Raising a lower bound with T1 and T2 operators, a few at a time: 7 electrons in 6 orbitals of NF⁺ at 1.40 Å

NF⁺, with its nuclei 1.40 Å apart along z. We keep 7 electrons in 6 localized ROHF/cc-pVDZ orbitals of the doublet, and freeze the other 8. Filled in the mean field: 1 = s(N), 2 = σ(N–F), 3 = px(F). Half filled: 4 = px(N). Empty: 5 = py(N), 6 = σ*(N–F).

Let a_p and b_p remove an up and a down electron from orbital p, and E_pq = a_p†a_q + b_p†b_q. Then H = Σ h_pq E_pq + ½ Σ (pq|rs) (E_pq E_rs − δ_qr E_ps) is defined by these rounded integrals, with h_pq = h_qp and (pq|rs) = (qp|rs) = (rs|pq). Any others are set to zero. That can drop small repulsion integrals, apart from their mean field, which we add to h. With that and the rounding, this H is only a model of the active space. Energies are in millihartree.
h11 = −4411, h22 = −5095, h33 = −4359, h44 = −4173, h55 = −4145, h66 = −4201, h12 = −288, h16 = −211, h26 = 61, h34 = −32
(11|11) = 772, (11|22) = 489, (11|33) = 330, (11|44) = 710, (11|55) = 673, (11|66) = 555, (22|22) = 824, (22|33) = 685, (22|44) = 550, (22|55) = 543, (22|66) = 728, (33|33) = 880, (33|44) = 398, (33|55) = 404, (33|66) = 618, (44|44) = 761, (44|55) = 651, (44|66) = 589, (55|55) = 687, (55|66) = 575, (66|66) = 706
(12|12) = 31, (14|14) = 135, (15|15) = 126, (16|16) = 68, (23|23) = 45, (24|24) = 21, (25|25) = 19, (26|26) = 230, (34|34) = 50, (36|36) = 28, (45|45) = 35, (46|46) = 33, (56|56) = 31
(11|12) = −19, (11|16) = −59, (11|26) = 160, (11|34) = 79, (22|12) = 44, (22|16) = 82, (22|26) = −78, (22|34) = −28, (33|12) = 11, (33|16) = 67, (33|26) = −210, (33|34) = −122, (44|12) = 20, (44|16) = 8, (44|26) = 143, (44|34) = 78, (55|12) = 17, (55|16) = 9, (55|26) = 117, (55|34) = 52, (66|12) = 24, (66|16) = 48, (66|26) = −24, (66|34) = −11
(12|16) = 42, (12|26) = 22, (13|14) = 26, (14|23) = 18, (14|24) = 21, (14|46) = 26, (15|25) = 18, (15|56) = 23, (16|26) = −17, (16|34) = −9, (23|36) = −27, (23|46) = 19, (24|36) = 10, (24|46) = 23, (25|56) = 19, (26|34) = 87

E₀ is the lowest energy of this finite-basis H for N↑ = 4 up and N↓ = 3 down electrons. Write u_p = a_p†a_p and d_p = b_p†b_p for the occupations. ⟨H⟩ is linear in the moments, the expectation values of normal-ordered products, which make up the reduced density matrices (RDMs). As H is real, we can take the state to be real, so that a product and its adjoint have the same moment. Minimizing ⟨H⟩ over all values of the moments that meet a chosen set of necessary conditions is a semidefinite program, and gives a lower bound (the variational 2-RDM method, or bootstrap).

The N-representability conditions that we impose are:
- Sum rules: ⟨(N↑ − 4)X⟩ = ⟨(N↓ − 3)X⟩ = 0, where X is 1, a_p†a_q or b_p†b_q.
- The square O†O has ⟨O†O⟩ ≥ 0 for every real combination O of the operators in a chosen basis, so that their moment matrix ⟨A†B⟩ is positive semidefinite. It has a block for each way of changing N↑ and N↓: a†a (with b†b and 1), a†b, b†a, aa, ba, bb, a†a†, a†b†, b†b†, a, b, a† and b†. Complete blocks give the P (pair), Q (hole pair) and G (particle–hole) conditions.

For a cubic operator O, the three-body terms cancel in the anticommutator {O†, O} = O†O + OO†, which we take as its square. So ⟨{O†, O}⟩ ≥ 0 is one more condition on the same moments (Erdahl). Cubic operators in the basis get blocks of their own, with entries ⟨{A†, B}⟩. The blocks are a†aa (with b†ba), b†bb (with a†ba), a†bb and b†aa, which if complete give the T2 condition, and aaa, baa, bba and bbb, which give T1.

This H is small enough to diagonalize, so we do that first. To make a trial state, we take the main kets of the exact lowest state, and optimize and round their amplitudes. This trial state, which we don't normalize, gives an upper bound. In its kets, pq creates the singlet pair a_p†b_q† + a_q†b_p†, pp creates a_p†b_p†, and a lone p creates a_p†.
ψ = 500|11 22 33 5⟩ + 119|11 22 34 5⟩ − 63|22 33 44 5⟩ − 60|11 33 66 5⟩ − 45|11 26 34 5⟩ − 38|11 22 44 5⟩ + 23|16 22 34 5⟩ − 20|22 33 66 5⟩ + 19|11 22 45 3⟩ − 14|12 33 66 5⟩ + 12|11 33 56 2⟩ − 11|11 22 66 5⟩ + 10|11 23 46 5⟩ − 10|22 34 66 5⟩ − 9|15 22 33 6⟩ + 9|33 44 66 5⟩ + 8|11 26 44 5⟩ + 8|16 22 33 5⟩ − 6|11 33 44 5⟩ − 5|11 26 45 3⟩ − 5|12 33 44 5⟩ − 5|16 22 44 5⟩ + 4|11 34 66 5⟩ + 4|11 44 66 5⟩ + 4|22 44 66 5⟩ − 3|22 36 45 1⟩ + 3|25 33 44 6⟩ − 2|14 23 66 5⟩ − 2|15 34 66 2⟩
Its energy is U ≈ −20537.662. The orbitals hold 1.96, 1.94, 1.87, 0.16, 1.00 and 0.07 electrons. By the gap we mean U minus the lower bound, and by a gain or loss a rise or fall of the lower bound. We also use E₀ to judge our progress and decide when to stop.

We start with every linear and quadratic operator in the basis. The bound is then −20548.86.

At each step we look for single operators or small groups that would rule out the current minimizer, and shortlist them, mainly by cheap estimates that use ψ. We try each candidate by solving again, and keep the one that raises the bound most per operator. Those that we show or work through are picked afterwards: the winner, and a sample that favours large gains and violations. Choices are made before rounding, and ties or very near ties are broken arbitrarily. Gains, losses and computed bounds follow from the rounded gaps, so a very small gain or loss shows as zero. Moments, matrix entries, weights and other diagnostics are each rounded from unrounded values, so they can disagree in the last digits, or show as zero when small. Numbers are computed in floating point unless they are called proved. Proved bounds are rounded outwards, and the windows between them come from the printed numbers. By the minimizer we mean the optimal moments, taken near their analytic centre if they aren't unique.

Step 1. The gap is 11.20. We try 17 candidates, and show 7.
The off-diagonal moments that lower the minimizer's energy most, relative to ψ, are ⟨a2†b2†b6a6⟩ = −0.113 (−0.100 in ψ; coefficient 460 in ⟨H⟩, counting every term with this moment), ⟨a1†b1†b6a6⟩ = −0.066 (−0.042 in ψ; coefficient 136 in ⟨H⟩), ⟨a3†b2†b6a4⟩ = −0.109 (−0.091 in ψ; coefficient 174 in ⟨H⟩) and ⟨a1†a2⟩ = 0.017 (0.012 in ψ; coefficient −576 in ⟨H⟩).
Gains from some candidates: b4†b5a5 → 0.13; a6†b5a5 → 0.16; a1†b5b4, a3†b6b5 and a4†b5b1 → 0.24; b5a5a1 → 0.35; b5b1a5 → 0.44; b5b2a5 → 0.02; b5b3a5 → 0.00.
A larger group can help where its members can't. So when progress is slow, we may also add many of a block's operators at once, and repeatedly drop those that the certificate needs least. Of the groups along the way that are small enough for one step (never over 14) and keep over 15% of the gain that the pruning starts with, we take the one that gains most per operator. Blocks that are hardly violated or lack fewer than four operators are left out. A dash means that the operators added gain too little to be worth pruning, or that pruning left no such group. In blocks a†aa, b†bb, a†bb, b†aa, baa and bba the pruning starts from only 64 of the missing operators.
block | lowest eigenvalue if complete | missing operators | gain from all | group left by pruning | its gain | per operator
a†aa | −0.016 | 306 | 9.44 | – | – | –
b†bb | −0.018 | 306 | 9.75 | a6†b5a5, u6b1 | 0.20 | 0.10
a†bb | −0.011 | 90 | 4.68 | a1†b4b1, a1†b4b2, a2†b4b1, a4†b6b2, a5†b4b2, a5†b6b2, a5†b4b3, a5†b6b3, a5†b6b4, a6†b4b2, a6†b6b4 | 0.64 | 0.058
b†aa | −0.0077 | 90 | 2.73 | b1†a2a1, b1†a6a1, b2†a2a1, b2†a6a2, b3†a4a1, b3†a4a2, b3†a6a4, b4†a4a1, b4†a6a4, b5†a5a1, b5†a5a2, b5†a6a5, b6†a6a1, b6†a6a2 | 0.69 | 0.049
baa | −0.010 | 90 | 3.36 | b6a2a1, b4a3a1, b4a4a1, b5a5a1, b1a6a1, b1a6a2, b2a6a2, b3a6a4, b4a6a4 | 1.16 | 0.13
bba | −0.013 | 90 | 4.67 | b6b1a2, b6b2a2, b6b3a2, b5b1a5, b5b3a5, b3b1a6, b3b2a6 | 0.78 | 0.11
bbb | −0.0039 | 20 | 0.45 | – | – | –
We keep b5b1a5, which takes three electrons from s(N) and py(N).

The dual solution is a certificate: it writes ⟨H⟩ as the bound plus nonnegative terms, such as weighted squares. A term's slack is its value in ψ, so the slacks add up to the gap and show where the bound, or ψ, falls short. In a tight certificate, an operator's square can therefore have a large weight only if the operator nearly annihilates ψ. A certificate's split into squares isn't unique, so squares that we quote in different places can come from different splits.

Step 2. The gap is 10.76. We try 39 candidates, and show 6.
Slack in each block or other part of the certificate, leaving out any that rounds to zero: a†a 5.4, a†b 1.3, b†a 0.6, ba 0.3, a†a† 0.3, a†b† 2.8, b†b† 0.1.
Terms with most slack, taking at most one from each block: the square of a2†a6 + 0.94 b2†b6 − 0.64 d3 + 1.82 + … with weight 389 has 2.5; the square of a1†b1† + 0.25 a2†b2† + 0.18 a5†b5† + 0.17 a4†b4† + … with weight 635 has 1.0.
Gains from some candidates: a6†b5a5 → 0.03; a1†b4b1, a2†b3b1, a2†b4b1 and a6†b4b1 → 0.10; b1a3a1, b3a4a3, b4a4a3 and b1a6a3 → 0.21; b5a5a1 → 0.12; b6b1a1 and b6b2a1 → 0.13; b6b1a1, b6b2a2, b6b4a4 and b2b1a6 → 0.55.
We again add many operators at once and prune them. In blocks a†aa, b†bb, a†bb, b†aa, baa and bba the pruning starts from only 64 of the missing operators.
block | lowest eigenvalue if complete | missing operators | gain from all | group left by pruning | its gain | per operator
a†aa | −0.016 | 306 | 9.02 | – | – | –
b†bb | −0.018 | 306 | 9.31 | u1b1, a1†b4a4, a1†b1a6, a2†b4a3, a2†b4a4, a6†b1a1, a6†b4a4, d3b1, d4b1 | 0.39 | 0.043
a†bb | −0.011 | 90 | 4.34 | a1†b3b1, a1†b4b1, a1†b3b2, a1†b4b2, a1†b6b3, a2†b3b2, a4†b6b2, a4†b4b3, a5†b6b2, a5†b5b3, a6†b4b1, a6†b3b2, a6†b4b2, a6†b6b3 | 0.71 | 0.051
b†aa | −0.0080 | 90 | 2.53 | b1†a2a1, b1†a6a1, b2†a2a1, b2†a6a2, b3†a4a1, b3†a4a2, b3†a6a4, b4†a4a1, b4†a6a4, b5†a5a1, b5†a5a2, b5†a6a5, b6†a6a1, b6†a6a2 | 0.68 | 0.049
baa | −0.0089 | 90 | 3.01 | b1a2a1, b6a2a1, b4a3a1, b4a4a1, b5a5a1, b1a6a1, b4a4a2, b5a5a2, b1a6a2, b2a6a2, b6a6a2, b3a6a4, b4a6a4, b5a6a5 | 1.29 | 0.092
bba | −0.012 | 89 | 4.23 | b4b1a1, b6b3a1, b6b1a2, b6b2a2, b6b3a2, b4b3a4, b5b3a5, b5b4a5, b3b1a6, b3b2a6 | 0.78 | 0.078
bbb | −0.0039 | 20 | 0.64 | b5b4b1, b5b4b2, b5b4b3 | 0.22 | 0.073
We keep b6b1a1, b6b2a2, b6b4a4 and b2b1a6.

If a square averages to −v at the minimizer, forcing it up to zero should raise the bound by about kv²/2, where k is its stiffness. A new operator often gains more than that, since it allows other squares too. One extra solve gives the stiffness of every square: 1/k = gᵀ(∇²Φ)⁻¹g, where g is the gradient of that average with respect to the independent moments, and Φ = −μ Σ log det is the interior-point solver's barrier, summed over the blocks and scalar inequalities, at the central path's point with μ = gap/200.

Step 3. The gap is 10.21. We try 48 candidates, and show 11.
(a) The minimizer has ⟨u1d2⟩ = 0.935 (0.949 in ψ) and ⟨d6⟩ = 0.044 (0.037 in ψ). For A = b6b2a1, B = b6b1a1 and C = b6b4a4,
⟨{A†, A}⟩ = 1 − ⟨u1⟩ − ⟨d2⟩ − ⟨d6⟩ + ⟨u1d2⟩ + ⟨u1d6⟩ + ⟨d2d6⟩ = 0.0030
⟨{A†, B}⟩ = −⟨b1†b2⟩ + ⟨u1b1†b2⟩ + ⟨d6b1†b2⟩ = 0.0134, ⟨{B†, B}⟩ = 1 − ⟨u1⟩ − ⟨d1⟩ − ⟨d6⟩ + ⟨u1d1⟩ + ⟨u1d6⟩ + ⟨d1d6⟩ = 0.043
⟨{A†, C}⟩ = ⟨a1†b2†b4a4⟩ = −0.004, ⟨{B†, C}⟩ = ⟨a1†b1†b4a4⟩ = −0.113, ⟨{C†, C}⟩ = 1 − ⟨u4⟩ − ⟨d4⟩ − ⟨d6⟩ + ⟨u4d4⟩ + ⟨u4d6⟩ + ⟨d4d6⟩ = 0.80
So O = A − 0.4B − 0.06C has ⟨{O†, O}⟩ = −0.0029, against 0.0013 in ψ.
Adding b6b2a1 would give the enlarged matrix the lowest eigenvalue −0.0038, whose eigenvector's square has stiffness 14000, which suggests a gain of 0.10. It gains 0.21.
(b) The minimizer has ⟨u1u5⟩ = 0.94 (0.98 in ψ) and ⟨d5⟩ = 0.022 (0.002 in ψ). For A = b5a5a1,
⟨{A†, A}⟩ = 1 − ⟨u1⟩ − ⟨u5⟩ − ⟨d5⟩ + ⟨u1u5⟩ + ⟨u1d5⟩ + ⟨u5d5⟩ = −0.0043
So O = A has ⟨{O†, O}⟩ = −0.0043, against 0 in ψ.
Adding b5a5a1 would give eigenvalue −0.0043 and stiffness 6400, so we expect 0.06. It gains 0.13.
(c) The minimizer has ⟨d5⟩ = 0.022 (0.002 in ψ) and ⟨d4⟩ = 0.077 (0.071 in ψ). For A = b5b4b1 and B = b5b4b2,
⟨{A†, A}⟩ = 1 − ⟨d1⟩ − ⟨d4⟩ − ⟨d5⟩ + ⟨d1d4⟩ + ⟨d1d5⟩ + ⟨d4d5⟩ = 0.0024
⟨{A†, B}⟩ = −⟨b1†b2⟩ + ⟨d4b1†b2⟩ + ⟨d5b1†b2⟩ = −0.0125, ⟨{B†, B}⟩ = 1 − ⟨d2⟩ − ⟨d4⟩ − ⟨d5⟩ + ⟨d2d4⟩ + ⟨d2d5⟩ + ⟨d4d5⟩ = 0.030
So O = A + 0.4B has ⟨{O†, O}⟩ = −0.0028, against 0.0015 in ψ.
Adding b5b4b1 and b5b4b2 would give eigenvalue −0.0024 and stiffness 16000, so we expect 0.05. They gain 0.07, though neither helps alone.
Gains from other candidates: a1†b6b1, a6†b6b1 and a6†b6b2 → 0.19; b4b2a3 → 0.09; b6b3a3 → 0.08; b4b2a4 → 0.02; b5b3a5 → 0.00; b6b2a6 → 0.11; b6b2b1 and b4b3b1 → 0.10; b6b3b1 and b6b3b2 → 0.07.
We keep b6b2a1, which takes three electrons from s(N), σ(N–F) and σ*(N–F). Since b6b2a1 takes an electron from the nearly empty σ*(N–F), and its adjoint puts an electron into the nearly full s(N), both nearly annihilate ψ, and its square averages to only 0.0050 there. The new certificate has b6b2a1 in the square of b6b2a2 − 0.82 b5b1a5 − 0.63 b6b1a1 + 0.58 b6b2a1 + …, with weight 72, and its cross terms with b6b2a1 supply 84 of the coefficient 88 of ⟨d2a1†a2⟩ in ⟨H⟩.

Step 4. The gap is 10.00. We try 45 candidates, and show 7.
The minimizer has ⟨u6d6⟩ = 0.022 (0.016 in ψ) and ⟨u1⟩ = 0.969 (0.979 in ψ). For A = a6†b6b2, B = a1†b6b1 and C = a6†b6b1,
⟨{A†, A}⟩ = ⟨u6⟩ − ⟨u6d2⟩ − ⟨u6d6⟩ + ⟨d2d6⟩ = 0.004
⟨{A†, B}⟩ = −⟨a1†b2†b1a6⟩ = 0.0024, ⟨{B†, B}⟩ = ⟨u1⟩ − ⟨u1d1⟩ − ⟨u1d6⟩ + ⟨d1d6⟩ = 0.002
⟨{A†, C}⟩ = −⟨u6b1†b2⟩ + ⟨d6b1†b2⟩ = 0.0107, ⟨{B†, C}⟩ = ⟨a1†a6⟩ − ⟨d1a1†a6⟩ − ⟨d6a1†a6⟩ = −0.005, ⟨{C†, C}⟩ = ⟨u6⟩ − ⟨u6d1⟩ − ⟨u6d6⟩ + ⟨d1d6⟩ = 0.022
So O = A − 0.9B − 0.6C has ⟨{O†, O}⟩ = −0.0090, against 0.0021 in ψ.
Adding a1†b6b1, a6†b6b1 and a6†b6b2 would give eigenvalue −0.0043 and stiffness 11000, so we expect 0.10. They gain 0.15, though none of them helps alone.
Other candidates:
add | lowest eigenvector of the enlarged matrix | eigenvalue −v | eigenvector's square in ψ | k | kv²/2 | gain
a5†b6b2 | a5†b6b2 | −0.0022 | 0.00057 | 6100 | 0.01 | 0.03
b1†a6a4, b4†a6a1, b4†a6a2 | 0.8 b4†a6a2 − 0.5 b4†a6a1 + 0.07 b1†a6a4 | −0.0039 | 0.0042 | 7000 | 0.05 | 0.06
b5a5a1 | b5a5a1 | −0.0035 | 0 | 6300 | 0.04 | 0.09
b5b2a5 | 0.5 b6b2a2 − 0.5 b5b1a5 + 0.4 b5b2a5 − 0.4 b2b1a6 + … | −0.00089 | 0.0011 | 23000 | 0.01 | 0.05
b6b1a6 | 0.6 b6b2a2 + 0.5 b6b2a1 − 0.4 b6b1a1 + 0.1 b6b1a6 + … | −0.00031 | 0.0022 | 94000 | <0.01 | 0.03
b6b2a6 | 0.5 b6b2a6 − 0.5 b6b2a2 + 0.5 b6b1a1 − 0.4 b6b2a1 + … | −0.0014 | 0.0021 | 46000 | 0.05 | 0.11
We keep b6b2a6, which takes three electrons from σ(N–F) and σ*(N–F). Since b6b2a6 takes an electron from the nearly empty σ*(N–F), and its adjoint puts an electron into the nearly full σ(N–F), both nearly annihilate ψ, and its square averages to only 0.0034 there. The new certificate has b6b2a6 in the square of b6b2a2 − 0.62 b6b1a1 − 0.55 b2b1a6 − 0.34 b6b2a6 + …, with weight 102, and its cross terms with b6b2a6 supply −69 of the coefficient −156 of ⟨d2a2†a6⟩ in ⟨H⟩.

Step 5. The gap is 9.89. We try 46 candidates, and show 13.
(a) The minimizer has ⟨d6⟩ = 0.044 (0.037 in ψ) and ⟨u6⟩ = 0.048 (0.038 in ψ). For A = b6b2a6, B = b6b2a1, C = b4b2a4 and D = b6b1a1,
⟨{A†, A}⟩ = 1 − ⟨u6⟩ − ⟨d2⟩ − ⟨d6⟩ + ⟨u6d2⟩ + ⟨u6d6⟩ + ⟨d2d6⟩ = 0.0039
⟨{A†, B}⟩ = −⟨a1†a6⟩ + ⟨d2a1†a6⟩ + ⟨d6a1†a6⟩ = −0.0013, ⟨{B†, B}⟩ = 1 − ⟨u1⟩ − ⟨d2⟩ − ⟨d6⟩ + ⟨u1d2⟩ + ⟨u1d6⟩ + ⟨d2d6⟩ = 0.0056
⟨{A†, C}⟩ = ⟨a4†b4†b6a6⟩ = 0.0097, ⟨{B†, C}⟩ = ⟨a1†b6†b4a4⟩ = −0.0042, ⟨{C†, C}⟩ = 1 − ⟨u4⟩ − ⟨d2⟩ − ⟨d4⟩ + ⟨u4d2⟩ + ⟨u4d4⟩ + ⟨d2d4⟩ = 0.0280
⟨{A†, D}⟩ = ⟨a1†b1†b2a6⟩ = −0.0061, ⟨{B†, D}⟩ = −⟨b1†b2⟩ + ⟨u1b1†b2⟩ + ⟨d6b1†b2⟩ = 0.0123, ⟨{C†, D}⟩ = 0, ⟨{D†, D}⟩ = 1 − ⟨u1⟩ − ⟨d1⟩ − ⟨d6⟩ + ⟨u1d1⟩ + ⟨u1d6⟩ + ⟨d1d6⟩ = 0.045
So O = A − 0.6B − 0.4C + 0.3D has ⟨{O†, O}⟩ = −0.0019, against 0.0039 in ψ.
Adding b4b2a4 would give eigenvalue −0.0021 and stiffness 29000, so we expect 0.06. It gains 0.16.
(b) The minimizer has ⟨u1u5⟩ = 0.943 (0.977 in ψ) and ⟨d5⟩ = 0.022 (0.002 in ψ). For A = b5a5a1,
⟨{A†, A}⟩ = 1 − ⟨u1⟩ − ⟨u5⟩ − ⟨d5⟩ + ⟨u1u5⟩ + ⟨u1d5⟩ + ⟨u5d5⟩ = −0.0036
So O = A has ⟨{O†, O}⟩ = −0.0036, against 0 in ψ.
Adding b5a5a1 would give eigenvalue −0.0036 and stiffness 6400, so we expect 0.04. It gains 0.10.
Gains from other candidates: a1†b6b1, a6†b6b1 and a6†b6b2 → 0.11; b1a5a1, b3a5a3 and b4a5a4 → 0.08; b2b1a1, b4b2a4 and b6b3a4 → 0.33; b4b1a4 → 0.05; b4b1a4 and b6b1a6 → 0.11; b6b3a4 → 0.02; b5b2a5 → 0.04; b6b1a6 → 0.02; b4b3a6 → 0.02; b5b4b1, b6b5b3 and b6b5b4 → 0.10; b6b5b2 and b5b4b3 → 0.05.
We keep b4b2a4, which takes three electrons from σ(N–F) and px(N). The new certificate has b4b2a4 in the square of b6b2a2 − 0.65 b6b1a1 − 0.61 b5b1a5 − 0.57 b2b1a6 + 0.22 b4b2a4 + …, with weight 88, and its cross terms with b4b2a4 supply 22 of the coefficient 52 of ⟨a4†b4†b1a6⟩ in ⟨H⟩.

Step 6. The gap is 9.73. We try 47 candidates, and show 5.
Gains from some candidates: b1a5a1, b5a6a1, b3a5a3 and b4a5a4 → 0.20; b2b1a1, b4b1a4, b6b3a4 and b4b3a6 → 0.52; b3b1a1 and b4b3a4 → 0.10; b3b1a1, b4b3a4 and b5b4a5 → 0.14; b4b3a2 → 0.11.
We again add many operators at once and prune them. In blocks a†aa, b†bb, a†bb, b†aa, baa and bba the pruning starts from only 64 of the missing operators.
block | lowest eigenvalue if complete | missing operators | gain from all | group left by pruning | its gain | per operator
a†aa | −0.015 | 306 | 7.99 | – | – | –
b†bb | −0.018 | 306 | 8.28 | u1b1, a1†b4a3, a2†b4a3, a2†b3a4, a2†b4a4, a6†b1a1, a6†b4a4, d3b1, d4b1 | 0.27 | 0.030
a†bb | −0.010 | 90 | 3.52 | a1†b3b1, a1†b4b1, a1†b3b2, a1†b4b2, a1†b6b3, a2†b4b1, a2†b3b2, a3†b2b1, a4†b4b3, a5†b5b3, a6†b3b1, a6†b4b1, a6†b6b3, a6†b6b4 | 0.79 | 0.056
b†aa | −0.0075 | 90 | 2.09 | b1†a2a1, b1†a6a1, b2†a2a1, b2†a6a2, b3†a4a1, b3†a4a2, b3†a6a4, b4†a4a1, b4†a6a4, b5†a5a1, b5†a5a2, b5†a6a5, b6†a6a1 | 0.52 | 0.040
baa | −0.0090 | 90 | 2.30 | b1a2a1, b4a3a1, b4a4a1, b5a5a1, b1a6a1, b3a4a2, b4a4a2, b5a5a2, b1a6a2, b6a6a2, b6a4a3, b4a6a3, b3a6a4, b4a6a4 | 0.75 | 0.054
bba | −0.010 | 82 | 3.20 | b4b1a1, b6b3a1, b6b4a1, b2b1a2, b4b1a2, b6b3a2, b2b1a3, b4b1a4, b6b1a4, b4b3a4, b3b1a6, b4b1a6, b6b1a6, b3b2a6 | 0.65 | 0.046
bbb | −0.0033 | 20 | 0.32 | – | – | –
We keep b2b1a1, b4b1a4, b6b3a4 and b4b3a6.

Step 7. The gap is 9.21. We try 41 candidates, and show 7.
The minimizer has ⟨u4⟩ = 0.14 (0.09 in ψ). For A = b4a4a3, B = b3a4a3 and C = b1a3a1,
⟨{A†, A}⟩ = 1 − ⟨u3⟩ − ⟨u4⟩ − ⟨d4⟩ + ⟨u3u4⟩ + ⟨u3d4⟩ + ⟨u4d4⟩ = 0.0123
⟨{A†, B}⟩ = −⟨b3†b4⟩ + ⟨u3b3†b4⟩ + ⟨u4b3†b4⟩ = 0.007, ⟨{B†, B}⟩ = 1 − ⟨u3⟩ − ⟨u4⟩ − ⟨d3⟩ + ⟨u3u4⟩ + ⟨u3d3⟩ + ⟨u4d3⟩ = 0.04
⟨{A†, C}⟩ = −⟨a1†b1†b4a4⟩ = 0.111, ⟨{B†, C}⟩ = −⟨a1†b1†b3a4⟩ = −0.020, ⟨{C†, C}⟩ = 1 − ⟨u1⟩ − ⟨u3⟩ − ⟨d1⟩ + ⟨u1u3⟩ + ⟨u1d1⟩ + ⟨u3d1⟩ = 0.89
So O = A − 0.2B − 0.13C has ⟨{O†, O}⟩ = −0.0038, against 0.0010 in ψ.
Adding b1a3a1, b3a4a3 and b4a4a3 would give eigenvalue −0.0032 and stiffness 8100, so we expect 0.04. They gain 0.06, though none of them helps alone.
Other candidates:
add | eigenvector | −v | in ψ | k | kv²/2 | gain
a1†b6b1, a6†b6b1, a6†b6b2 | 0.7 a6†b6b2 − 0.6 a1†b6b1 − 0.4 a6†b6b1 | −0.0037 | 0.00091 | 9900 | 0.07 | 0.13
b6a4a3, b3a6a4, b4a6a4 | 0.9 b6a4a3 − 0.5 b3a6a4 − 0.1 b4a6a4 | −0.0034 | 0.0017 | 8000 | 0.05 | 0.08
b3b1a1, b4b3a3, b4b3a4 | b4b3a4 − 0.3 b4b3a3 − 0.1 b3b1a1 | −0.0033 | 0.0010 | 3100 | 0.02 | 0.03
b3b2a3, b4b2a3 | 0.6 b6b2a6 − 0.5 b6b2a2 − 0.4 b4b2a3 + 0.3 b6b1a1 + … | −0.0042 | 0.0036 | 15000 | 0.13 | 0.37
b4b2a3 | 0.5 b6b2a2 − 0.5 b6b3a4 + 0.4 b4b1a4 + 0.3 b4b2a3 + … | −0.0028 | 0.0024 | 25000 | 0.10 | 0.19
b6b4a3 | 0.7 b6b4a3 + 0.4 b6b2a2 + 0.2 b6b2a6 − 0.2 b4b3a6 + … | −0.0027 | 0.0015 | 9300 | 0.03 | 0.08
We keep b4b2a3, which takes three electrons from σ(N–F), px(F) and px(N). The new certificate has b4b2a3 in the square of b6b2a2 − 0.85 b6b2a6 − 0.69 b6b3a4 − 0.32 b4b2a4 + 0.3 b4b2a3 + …, with weight 44, and its cross terms with b4b2a3 supply −8.5 of the coefficient −56 of ⟨d2a3†a4⟩ in ⟨H⟩.

Step 8. The gap is 9.02. We try 40 candidates, and show 9.
The minimizer has ⟨u1u2⟩ = 0.939 (0.950 in ψ) and ⟨d1⟩ = 0.971 (0.980 in ψ). For A = b1†a2a1, B = b2†a2a1 and C = b6†a6a2,
⟨{A†, A}⟩ = ⟨d1⟩ + ⟨u1u2⟩ − ⟨u1d1⟩ − ⟨u2d1⟩ = 0.0078
⟨{A†, B}⟩ = ⟨b1†b2⟩ − ⟨u1b1†b2⟩ − ⟨u2b1†b2⟩ = −0.0129, ⟨{B†, B}⟩ = ⟨d2⟩ + ⟨u1u2⟩ − ⟨u1d2⟩ − ⟨u2d2⟩ = 0.0180
⟨{A†, C}⟩ = ⟨a1†b6†b1a6⟩ = 0.0032, ⟨{B†, C}⟩ = ⟨a1†b6†b2a6⟩ = −0.0103, ⟨{C†, C}⟩ = ⟨d6⟩ + ⟨u2u6⟩ − ⟨u2d6⟩ − ⟨u6d6⟩ = 0.009
So O = A + 0.9B + 0.5C has ⟨{O†, O}⟩ = −0.0047, against 0.0029 in ψ.
Adding b1†a2a1, b2†a2a1 and b6†a6a2 would give eigenvalue −0.0023 and stiffness 16000, so we expect 0.04. They gain 0.06, though none of them helps alone.
Other candidates:
add | eigenvector | −v | in ψ | k | kv²/2 | gain
a1†b6b1, a6†b6b1, a6†b6b2 | 0.7 a6†b6b2 − 0.6 a1†b6b1 − 0.4 a6†b6b1 | −0.0034 | 0.00093 | 9500 | 0.05 | 0.11
b1a3a1, b3a4a3, b4a4a3 | b4a4a3 − 0.2 b3a4a3 − 0.1 b1a3a1 | −0.0031 | 0.0010 | 7200 | 0.03 | 0.06
b5a5a1 | b5a5a1 | −0.0010 | 0 | 5700 | <0.01 | 0.01
b3b1a3 | 0.8 b4b1a4 + 0.5 b4b2a4 + 0.3 b6b3a4 + 0.08 b3b1a3 + … | −0.0015 | 0.0025 | 13000 | 0.01 | 0.02
b4b1a3 | 0.8 b4b1a4 + 0.4 b4b2a4 + 0.3 b4b1a3 − 0.3 b5b1a5 + … | −0.0012 | 0.0021 | 15000 | 0.01 | 0.02
b3b2a3 | 0.6 b6b2a6 − 0.4 b6b2a2 − 0.3 b6b3a4 + 0.1 b3b2a3 + … | −0.0021 | 0.0024 | 24000 | 0.05 | 0.18
b6b4a3 | 0.8 b6b4a3 + 0.3 b6b2a2 − 0.2 b4b3a6 + 0.2 b6b2a6 + … | −0.0035 | 0.0017 | 7500 | 0.05 | 0.10
b5b2a5 | 0.7 b5b1a5 − 0.7 b5b2a5 − 0.1 b6b2a6 − 0.1 b6b2a1 + … | −0.0028 | 0.00020 | 7400 | 0.03 | 0.12
We keep b3b2a3, which takes three electrons from σ(N–F) and px(F).

Step 9. The gap is 8.84. We try 39 candidates, and show 8.
The minimizer has ⟨u1u2⟩ = 0.940 (0.950 in ψ) and ⟨d1⟩ = 0.971 (0.980 in ψ). For A = b1†a2a1, B = b2†a2a1 and C = b6†a6a2,
⟨{A†, A}⟩ = ⟨d1⟩ + ⟨u1u2⟩ − ⟨u1d1⟩ − ⟨u2d1⟩ = 0.0074
⟨{A†, B}⟩ = ⟨b1†b2⟩ − ⟨u1b1†b2⟩ − ⟨u2b1†b2⟩ = −0.0132, ⟨{B†, B}⟩ = ⟨d2⟩ + ⟨u1u2⟩ − ⟨u1d2⟩ − ⟨u2d2⟩ = 0.0180
⟨{A†, C}⟩ = ⟨a1†b6†b1a6⟩ = 0.0031, ⟨{B†, C}⟩ = ⟨a1†b6†b2a6⟩ = −0.0104, ⟨{C†, C}⟩ = ⟨d6⟩ + ⟨u2u6⟩ − ⟨u2d6⟩ − ⟨u6d6⟩ = 0.010
So O = A + 0.9B + 0.5C has ⟨{O†, O}⟩ = −0.0055, against 0.0029 in ψ.
Adding b1†a2a1, b2†a2a1 and b6†a6a2 would give eigenvalue −0.0027 and stiffness 15000, so we expect 0.05. They gain 0.08, though none of them helps alone.
Other candidates:
add | eigenvector | −v | in ψ | k | kv²/2 | gain
a6†b5a5 | a6†b5a5 | −0.00089 | 0 | 3000 | <0.01 | 0.00
a1†b6b1, a6†b6b1, a6†b6b2 | 0.7 a6†b6b2 − 0.6 a1†b6b1 − 0.4 a6†b6b1 | −0.0028 | 0.00091 | 9600 | 0.04 | 0.08
b1a3a1, b3a4a3, b4a4a3 | b4a4a3 − 0.2 b3a4a3 − 0.1 b1a3a1 | −0.0031 | 0.0010 | 7800 | 0.04 | 0.06
b5a5a1 | b5a5a1 | −0.00087 | 0 | 5800 | <0.01 | 0.00
b6b4a3 | 0.8 b6b4a3 − 0.2 b4b1a4 + 0.2 b6b2a2 + 0.2 b4b2a4 + … | −0.0036 | 0.0017 | 7700 | 0.05 | 0.11
b5b2a5 | 0.7 b5b1a5 − 0.7 b5b2a5 − 0.2 b6b2a6 + 0.1 b2b1a6 + … | −0.0028 | 0.00038 | 7800 | 0.03 | 0.12
b6b5a5 | 0.6 b6b3a4 + 0.4 b4b2a4 + 0.4 b6b2a2 − 0.3 b6b5a5 + … | −0.0018 | 0.00087 | 9000 | 0.01 | 0.14
We keep b6b5a5, which takes three electrons from py(N) and σ*(N–F).

Step 10. The gap is 8.70. We try 38 candidates, and show 11.
(a) The minimizer has ⟨u4⟩ = 0.13 (0.09 in ψ). For A = b4a4a3, B = b3a4a3 and C = b1a3a1,
⟨{A†, A}⟩ = 1 − ⟨u3⟩ − ⟨u4⟩ − ⟨d4⟩ + ⟨u3u4⟩ + ⟨u3d4⟩ + ⟨u4d4⟩ = 0.0124
⟨{A†, B}⟩ = −⟨b3†b4⟩ + ⟨u3b3†b4⟩ + ⟨u4b3†b4⟩ = 0.0066, ⟨{B†, B}⟩ = 1 − ⟨u3⟩ − ⟨u4⟩ − ⟨d3⟩ + ⟨u3u4⟩ + ⟨u3d3⟩ + ⟨u4d3⟩ = 0.033
⟨{A†, C}⟩ = −⟨a1†b1†b4a4⟩ = 0.112, ⟨{B†, C}⟩ = −⟨a1†b1†b3a4⟩ = −0.021, ⟨{C†, C}⟩ = 1 − ⟨u1⟩ − ⟨u3⟩ − ⟨d1⟩ + ⟨u1u3⟩ + ⟨u1d1⟩ + ⟨u3d1⟩ = 0.89
So O = A − 0.3B − 0.13C has ⟨{O†, O}⟩ = −0.0043, against 0.0012 in ψ.
Adding b1a3a1, b3a4a3 and b4a4a3 would give eigenvalue −0.0039 and stiffness 7100, so we expect 0.05. They gain 0.09, though none of them helps alone.
(b) The minimizer has ⟨d6⟩ = 0.044 (0.037 in ψ) and ⟨u2b1†b2⟩ = 0.014 (0.009 in ψ; coefficient 88 in ⟨H⟩). For A = b6b2a2, B = b6b1a2 and C = b6b1a1,
⟨{A†, A}⟩ = 1 − ⟨u2⟩ − ⟨d2⟩ − ⟨d6⟩ + ⟨u2d2⟩ + ⟨u2d6⟩ + ⟨d2d6⟩ = 0.0074
⟨{A†, B}⟩ = −⟨b1†b2⟩ + ⟨u2b1†b2⟩ + ⟨d6b1†b2⟩ = 0.0112, ⟨{B†, B}⟩ = 1 − ⟨u2⟩ − ⟨d1⟩ − ⟨d6⟩ + ⟨u2d1⟩ + ⟨u2d6⟩ + ⟨d1d6⟩ = 0.0164
⟨{A†, C}⟩ = ⟨a1†b1†b2a2⟩ = 0.0069, ⟨{B†, C}⟩ = −⟨a1†a2⟩ + ⟨d1a1†a2⟩ + ⟨d6a1†a2⟩ = 0.001, ⟨{C†, C}⟩ = 1 − ⟨u1⟩ − ⟨d1⟩ − ⟨d6⟩ + ⟨u1d1⟩ + ⟨u1d6⟩ + ⟨d1d6⟩ = 0.05
So O = A − 0.6B − 0.1C has ⟨{O†, O}⟩ = −0.00090, against 0.0023 in ψ.
Adding b6b1a2 would give eigenvalue −0.0022 and stiffness 19000, so we expect 0.05. It gains 0.09.
(c) The minimizer has ⟨u5d1⟩ = 0.947 (0.978 in ψ) and ⟨d5⟩ = 0.018 (0.002 in ψ). For A = b5b1a5 and B = b5b2a5,
⟨{A†, A}⟩ = 1 − ⟨u5⟩ − ⟨d1⟩ − ⟨d5⟩ + ⟨u5d1⟩ + ⟨u5d5⟩ + ⟨d1d5⟩ = 0.0001
⟨{A†, B}⟩ = −⟨b1†b2⟩ + ⟨u5b1†b2⟩ + ⟨d5b1†b2⟩ = 0.0028, ⟨{B†, B}⟩ = 1 − ⟨u5⟩ − ⟨d2⟩ − ⟨d5⟩ + ⟨u5d2⟩ + ⟨u5d5⟩ + ⟨d2d5⟩ = 0.0007
So O = A − 0.9B has ⟨{O†, O}⟩ = −0.0044, against 0 in ψ.
Adding b5b2a5 would give eigenvalue −0.0031 and stiffness 7600, so we expect 0.04. It gains 0.14.
Gains from other candidates: a1†b6b1, a6†b6b1 and a6†b6b2 → 0.09; b1†a2a1, b2†a2a1 and b6†a6a2 → 0.07; b1a3a1 and b4a4a3 → 0.02; b4b3a1 → 0.03; b3b1a3 → 0.07; b6b4a3 → 0.08; b6b1a6 → 0.02; b4b2b1 and b6b4b1 → 0.01.
We keep b5b2a5, which takes three electrons from σ(N–F) and py(N). The new certificate has b5b2a5 in the square of b5b1a5 − 0.48 b6b2a1 − 0.46 b5b2a5 − 0.31 b6b2a6 + …, with weight 67, and its cross terms with b5b2a5 supply 19 of the coefficient 62 of ⟨a5†b5†b6a6⟩ in ⟨H⟩.

At step 4 we also tried adding many operators at once and pruning them, but got no better small group. With 16 operators added, the bound is −20546.22 and the gap is 8.56. We stop here, after trying two more steps and undoing them, because they gain little per operator. The first one's best candidate, b6b1a2, would gain only 0.10. Adding many operators at once and pruning them gives no better small group.

To judge what completing one block would gain, we can add up kv²/2 over the negative eigenvectors that it would have at the last minimizer:
block | lowest eigenvalue | Σ kv²/2 | gain
a†aa | −0.014 | 11 | 6.82
b†bb | −0.013 | 13 | 7.12
a†bb | −0.0086 | 2.1 | 2.55
b†aa | −0.0067 | 1.0 | 1.61
aaa | 0.0002 | 0 | 0.00
baa | −0.0068 | 1.3 | 1.55
bba | −0.0079 | 1.4 | 2.03
bbb | −0.0014 | 0.05 | 0.09
Completing every cubic block would leave a gap of 1.035.

To see which of the first 9 choices still matter, we take each out of the final basis in turn:
operators | gain when added | loss if removed now
b5b1a5 | 0.44 | 0.55
b6b1a1, b6b2a2, b6b4a4, b2b1a6 | 0.55 | 1.91
b6b2a1 | 0.21 | 0.30
b6b2a6 | 0.11 | 0.39
b4b2a4 | 0.16 | 0.52
b2b1a1, b4b1a4, b6b3a4, b4b3a6 | 0.52 | 0.84
b4b2a3 | 0.19 | 0.25
b3b2a3 | 0.18 | 0.24
b6b5a5 | 0.14 | 0.16

Call an orbital full if it holds over 1.5 electrons in ψ, empty if under 0.5, and otherwise half-full. This is what the bound loses when a whole class of operators is taken out of the basis, leaving aside the constant and any linear operators:
takes electrons from | puts them into | operators | loss
full, full, full | – | 2 | 0.67
empty, full, full | – | 5 | 1.76
empty, empty, full | – | 5 | 1.19
empty, empty, empty | – | 1 | 0.39
full, half-full, half-full | – | 2 | 0.81
empty, half-full, half-full | – | 1 | 0.16

The sum-of-squares certificate for the conditions that we chose, rounded to rational numbers and verified in exact arithmetic, proves E₀ ≥ −20546.23. These are some of its main squares:
weight | operator | slack
677 | a1†b1† + 0.19 a2†b2† + 0.17 a2†b1† + 0.17 a5†b5† + … | 0.5
438 | a2†a6 + 0.85 b2†b6 − 0.53 d3 + 1.39 + … | 2.1
59 | d2 + 0.95 b1†b6 + 0.79 d6 − 2.67 + … | 0.5
125 | b6b2a2 − 0.64 b6b1a1 − 0.56 b2b1a6 − 0.39 b6b2a6 + … | 0.4
69 | b6b2a6 + 0.56 b6b3a4 − 0.47 b4b1a4 + 0.43 b4b2a4 + … | 0.2
11 | b6b3a4 − 0.88 b4b1a4 + 0.72 b4b2a4 + 0.55 b4b3a6 + … | 0.04

With the trial state, we have proved −20546.23 ≤ E₀ ≤ −20537.66, a window of 8.57. Our earlier diagonalization gave E₀ ≈ −20537.88, so the lower bound is off by 8.35 and the upper by 0.22.